Exactly solvable pieces for the spin-1/2 Heisenberg model on the triangle-decorated hexagonal close-packed lattice, J = (1, 1, 1, 1)

Spins 1/2 sit on the infinite hexagonal close-packed lattice with an extra site joined to both ends of every bond. Its 3D cell has 14 sites (A1, A2, B1 to B6, C1 to C6), and A1(1,0,0) is A1 shifted by (1,0,0) cells. Each cell's 36 bonds form four symmetry classes:
class 1, J₁ = 1: A1–A1(1,0,0), A1–A1(0,1,0), A1–A1(1,1,0), A2–A2(1,0,0), A2–A2(0,1,0), A2–A2(1,1,0) (original bonds, making sheets)
class 2, J₂ = 1: A1–B1, A1–B1(1,1,0), A1–B5, A1–B5(1,0,0), A1–B6, A1–B6(0,−1,0), A2–B2, A2–B2(0,−1,0), A2–B3, A2–B3(−1,0,0), A2–B4, A2–B4(−1,−1,0) (making sheets)
class 3, J₃ = 1: A1–A2, A1–A2(−1,0,0), A1–A2(0,1,0), A1–A2(0,0,−1), A1–A2(−1,0,−1), A1–A2(0,1,−1) (original bonds, making a connected net)
class 4, J₄ = 1: A1–C1(−1,0,−1), A1–C2, A1–C3(0,1,−1), A1–C4(0,0,−1), A1–C5(−1,0,0), A1–C6, A2–C1, A2–C2(0,−1,0), A2–C3, A2–C4, A2–C5, A2–C6 (making a connected net)
H = Σ J Sᵢ·Sⱼ counts each bond once, with ħ = 1. Bound the ground-state energy per site, e.

Decimal bounds are rounded outwards (lower ones down, upper ones up). Gaps and percentages come from the printed numbers.

Let cₖ be the mean of ⟨S·S⟩ over class k. The classes have 3/7, 6/7, 3/7 and 6/7 bonds per site, so e = (3/7)c₁ + (6/7)c₂ + (3/7)c₃ + (6/7)c₄. An operator inequality on a small piece, averaged over its symmetry copies, constrains c₁, c₂, c₃ and c₄ in any state. Minimizing e under such constraints gives a lower bound. A piece's sites are numbered as listed, and a sum of spins shares its letter with its quantum number.

Single bonds allow −3/4 ≤ c₁, c₂, c₃, c₄ ≤ 1/4, so e ≥ −27/14, with the optimum c = (−3/4, −3/4, −3/4, −3/4).

Stars.
(a) On the 18-arm star {A1, A2, B1, B5, B6, C2, C6, A2(−1,0,0), A2(0,1,0), A2(0,0,−1), B5(1,0,0), B6(0,−1,0), C4(0,0,−1), C5(−1,0,0), A2(−1,0,−1), A2(0,1,−1), B1(1,1,0), C1(−1,0,−1), C3(0,1,−1)}, K = S₂+…+S₁₉ and T = S₁+K give S₁·K = (1/2)T(T+1) − (1/2)K(K+1) − 3/8, with minimum −5 at (K, T) = (9, 17/2) (next −9/2 at (8, 15/2), then −4 at (7, 13/2)). Its six class-2, six class-3 and six class-4 bonds give 6c₂ + 6c₃ + 6c₄ ≥ −5, which the last optimum's −27/2 violates.
(b) The 18-arm star {A1, B1, B5, B6, C2, C6, A1(1,0,0), A1(−1,0,0), A1(0,1,0), A1(0,−1,0), B5(1,0,0), B6(0,−1,0), C4(0,0,−1), C5(−1,0,0), A1(1,1,0), A1(−1,−1,0), B1(1,1,0), C1(−1,0,−1), C3(0,1,−1)} has the levels of (a). Its six class-1, six class-2 and six class-4 bonds give 6c₁ + 6c₂ + 6c₄ ≥ −5, which the last optimum's −27/2 violates.
By (a) and (b), e = (1/14)(6c₂ + 6c₃ + 6c₄) + (1/14)(6c₁ + 6c₂ + 6c₄) ≥ −5/14 − 5/14 = −5/7, now at c = (−1/4, −1/4, −1/4, −1/3).

Simplices.
(c) On the triangle {A1, A2, C6}, T = S₁+S₂+S₃ gives S₁·S₂ + S₁·S₃ + S₂·S₃ = (1/2)T(T+1) − 9/8, with minimum −3/4 at T = 1/2 (next 3/4 at 3/2). Its bonds 1–2 (class 3) and 1–3, 2–3 (class 4) give c₃ + 2c₄ ≥ −3/4, which the last optimum's −11/12 violates.
(d) The triangle {A1, B1, A1(−1,−1,0)} has the levels of (c). Its bonds 1–3 (class 1) and 1–2, 2–3 (class 2) give c₁ + 2c₂ ≥ −3/4, which the last optimum's −3/4 just meets.
By (c) and (d), e = (3/7)(c₃ + 2c₄) + (3/7)(c₁ + 2c₂) ≥ −9/28 − 9/28 = −9/14, now at c = (−1/4, −1/4, −1/12, −1/3).

Complete multipartite pieces gain nothing, as c = (−1/4, −1/4, −1/12, −1/3) still satisfies all 18 inequalities kept for these pieces, which aren't listed here.

Pieces with weighted inner bonds.
(e) On the 6-site piece {A1, A1(1,0,0), B5(1,0,0), A1(0,−1,0), A2, A2(0,0,−1)}, K = S₁+S₂, L = S₅+S₆, M = S₄+L, N = S₃+M and T = K+N give 3K·N + 2S₄·L + 6S₁·S₂ = (3/2)T(T+1) − (3/2)N(N+1) + M(M+1) − L(L+1) + (3/2)K(K+1) − 21/4, with minimum −13/2 at (K, L, M, N, T) = (0, 1, 1/2, 0, 0), (0, 1, 1/2, 1, 1), (1, 1, 1/2, 1, 0) and (1, 1, 3/2, 2, 1) (next −9/2). Its three class-1, two class-2 and six class-3 bonds, counted with their weights, give 12c₁ + 6c₂ + 16c₃ ≥ −13/2, which the last optimum's −35/6 satisfies.
(f) On the 7-site piece {A1, A1(1,0,0), B5(1,0,0), A1(1,1,0), A1(0,−1,0), A2, A2(0,0,−1)}, K = S₁+S₂, L = S₆+S₇, M = S₅+L, N = S₃+S₄+M and T = K+N give 6K·N + 4S₅·L + 15S₁·S₂ = 3T(T+1) − 3N(N+1) + 2M(M+1) − 2L(L+1) + (9/2)K(K+1) − 51/4, with minimum −61/4 at (K, L, M, N, T) = (0, 1, 1/2, 1/2, 1/2), (0, 1, 1/2, 3/2, 3/2), (1, 1, 1/2, 3/2, 1/2) and (1, 1, 3/2, 5/2, 3/2) (next −45/4). Its five class-1, two class-2 and six class-3 bonds, counted with their weights, give 39c₁ + 12c₂ + 32c₃ ≥ −61/4, which the last optimum's −185/12 violates.
The new optimum also rests on a piece of an earlier kind.
(g) On the twelve-arm star {A1, B1, B5, B6, C2, C6, B5(1,0,0), B6(0,−1,0), C4(0,0,−1), C5(−1,0,0), B1(1,1,0), C1(−1,0,−1), C3(0,1,−1)}, K = S₂+…+S₁₃ and T = S₁+K give S₁·K = (1/2)T(T+1) − (1/2)K(K+1) − 3/8, with minimum −7/2 at (K, T) = (6, 11/2) (next −3 at (5, 9/2), then −5/2 at (4, 7/2)). Its six class-2 and six class-4 bonds give 6c₂ + 6c₄ ≥ −7/2, which the last optimum's −7/2 just meets.
By (g), (c), (e) and (f), e = (16/133)(6c₂ + 6c₄) + (9/133)(c₃ + 2c₄) + (1/665)(12c₁ + 6c₂ + 16c₃) + (1/95)(39c₁ + 12c₂ + 32c₃) ≥ −8/19 − 27/532 − 13/1330 − 61/380 = −61/95, now at c = (−3/20, −341/1140, −69/380, −27/95).

Trial states give upper bounds.
Point the spins in a plane, with A1 at 0°, A2 at 120°, B1 at 120°, B2 at 0°, B3 at 300°, B4 at 0°, B5 at 180°, B6 at 240°, C1 at 240°, C2 at 120°, C3 at 0°, C4 at 240°, C5 at 240°, C6 at 240°, and turn them by 0°, 120° and 0° per cell along the three axes. Then c₁ = (1/12)cos 0° + (1/6)cos 120°, c₂ = (1/6)cos 120° + (1/12)cos 180°, c₃ = (1/4)cos 120° and c₄ = (1/4)cos 120°, so e ≤ −17/56 < −0.3035.
Put B1, B2, B3, B4, B5, B6, C1, C2, C3, C4, C5 and C6 down and A1 and A2 up in every cell. Then 0 of 6, 12 of 12, 0 of 6 and 12 of 12 bonds are antiparallel, so c = (1/4, −1/4, 1/4, −1/4) and e ≤ −3/14 < −0.2142.
On each antiparallel bond, with i up and j down, now apply exp(−2iθ SˣᵢSʸⱼ), and write s = sin θ, u = cos θ. These gates commute, and a partner of spin S shortens a site's mean spin by u^(2S). Summing 2S over a site's partners gives m = 12 (A1, A2) and 2 (B1, B2, B3, B4, B5, B6, C1, C2, C3, C4, C5, C6). With g = uᵐ⁻¹, a gated bond's ⟨S·S⟩ is multiplied by gᵢgⱼ + s(gᵢ + gⱼ), and any other's by u^(2S) for each partner that its ends don't share:
  c₁ = (1/4)u²²
  c₂ = −(1/4)u¹² − (1/4)su − (1/4)su¹¹
  c₃ = (1/4)u²²
  c₄ = −(1/4)u¹² − (1/4)su − (1/4)su¹¹
At s = 0.28, c ≈ (0.10184, −0.26505, 0.10184, −0.26505) and e ≤ −0.3670.

Each row keeps the pieces above it, except in the last column. Gaps run from the exact fractions above to the −0.3670 of the gated state, relative to its magnitude.
pieces added | inequalities kept for these pieces (the strongest for each left side) | e ≥ | gap | e ≥ from these and single bonds
single bonds | 8 | −1.9286 | 425% | −1.9286
stars | 15 | −0.7143 | 95% | −0.7143
simplices | 5 | −0.6429 | 75% | −0.6429
complete multipartite pieces | 18 | −0.6429 | 75% | −1.4643
pieces with weighted inner bonds | 102 | −0.6422 | 75% | −1.2858
The last column also rests on:
  2c₁ + 2c₂ ≥ −2, from equal weights on the square {A1, A1(1,0,0), A1(0,−1,0), B5(1,0,0)} (opposite corners first)
  3c₁ + 6c₃ ≥ −7/4, from equal weights on the triangular bipyramid {A1, A1(1,0,0), A1(0,−1,0), A2, A2(0,0,−1)}
  2c₁ + 2c₂ + 2c₃ ≥ −3/2, from weights 2 (3–4) and 1 (1–3, 1–4, 2–3, 2–4) on the braced square {A1, B2, A2, A2(0,1,0)}
  for complete multipartite pieces, e = (9/14)c₂ + (6/7)c₄ + (3/28)(2c₁ + 2c₂) + (1/14)(3c₁ + 6c₃) ≥ −27/56 − 9/14 − 3/14 − 1/8 = −41/28
  for pieces with weighted inner bonds, e = (3/7)c₂ + (6/7)c₄ + (3/14)(2c₁ + 2c₂ + 2c₃) ≥ −9/28 − 9/14 − 9/28 = −9/7
Of the inequalities kept in all rows together, 130 aren't printed above, as no bound in the table needs them.

So −0.6422 ≤ e ≤ −0.3670. The gated state leaves slack 0.3194 in (g), 0.3217 in (c), 7.7612 in (e) and 19.3000 in (f). Multiplied by 16/133, 9/133, 1/665 and 1/95, that is 14%, 8%, 4% and 74% of the gap of 0.2752. With e ≤ −0.3670, single bonds and the lettered inequalities force c₁ ≥ −0.623; c₂ ≥ −0.500; c₃ ≥ −0.527; −0.500 ≤ c₄ ≤ 0.150.

Varying J₂ alone also uses:
  6c₂ ≥ −2, from equal weights on the six-arm star {A1, B1, B5, B6, B5(1,0,0), B6(0,−1,0), B1(1,1,0)}
  13c₁ + 4c₂ ≥ −15/4, from weights 5 (1–2) and 2 (1–3, 1–4, 1–5, 2–3, 2–4, 2–5) on the 5-site piece {A1, A1(1,0,0), A1(0,−1,0), B5(1,0,0), A1(1,1,0)}
  15c₁ ≥ −13/4, from weights 2 (1–2, 1–3, 1–4, 1–5, 1–6, 1–7) and 1 (2–3, 4–5, 6–7) on the three-triangle windmill {A1, A1(1,0,0), A1(0,−1,0), A1(−1,0,0), A1(−1,−1,0), A1(0,1,0), A1(1,1,0)}
The bound is then a broken line:
J₂ | optimal c | e ≥
0 to 2/13 | (−13/60, −7/30, −1/8, −5/16) | −29/70 − (1/5)J₂
2/13 to 38/39 | (−8/39, −13/48, −1/8, −5/16) | −149/364 − (13/56)J₂
38/39 to 19/16 | (−3/20, −341/1140, −69/380, −27/95) | −27/70 − (341/1330)J₂
19/16 to 23/16 | (−3/20, −3/10, −29/160, −17/60) | −431/1120 − (9/35)J₂
23/16 to 2 | (−1/12, −1/3, −7/32, −1/4) | −11/32 − (2/7)J₂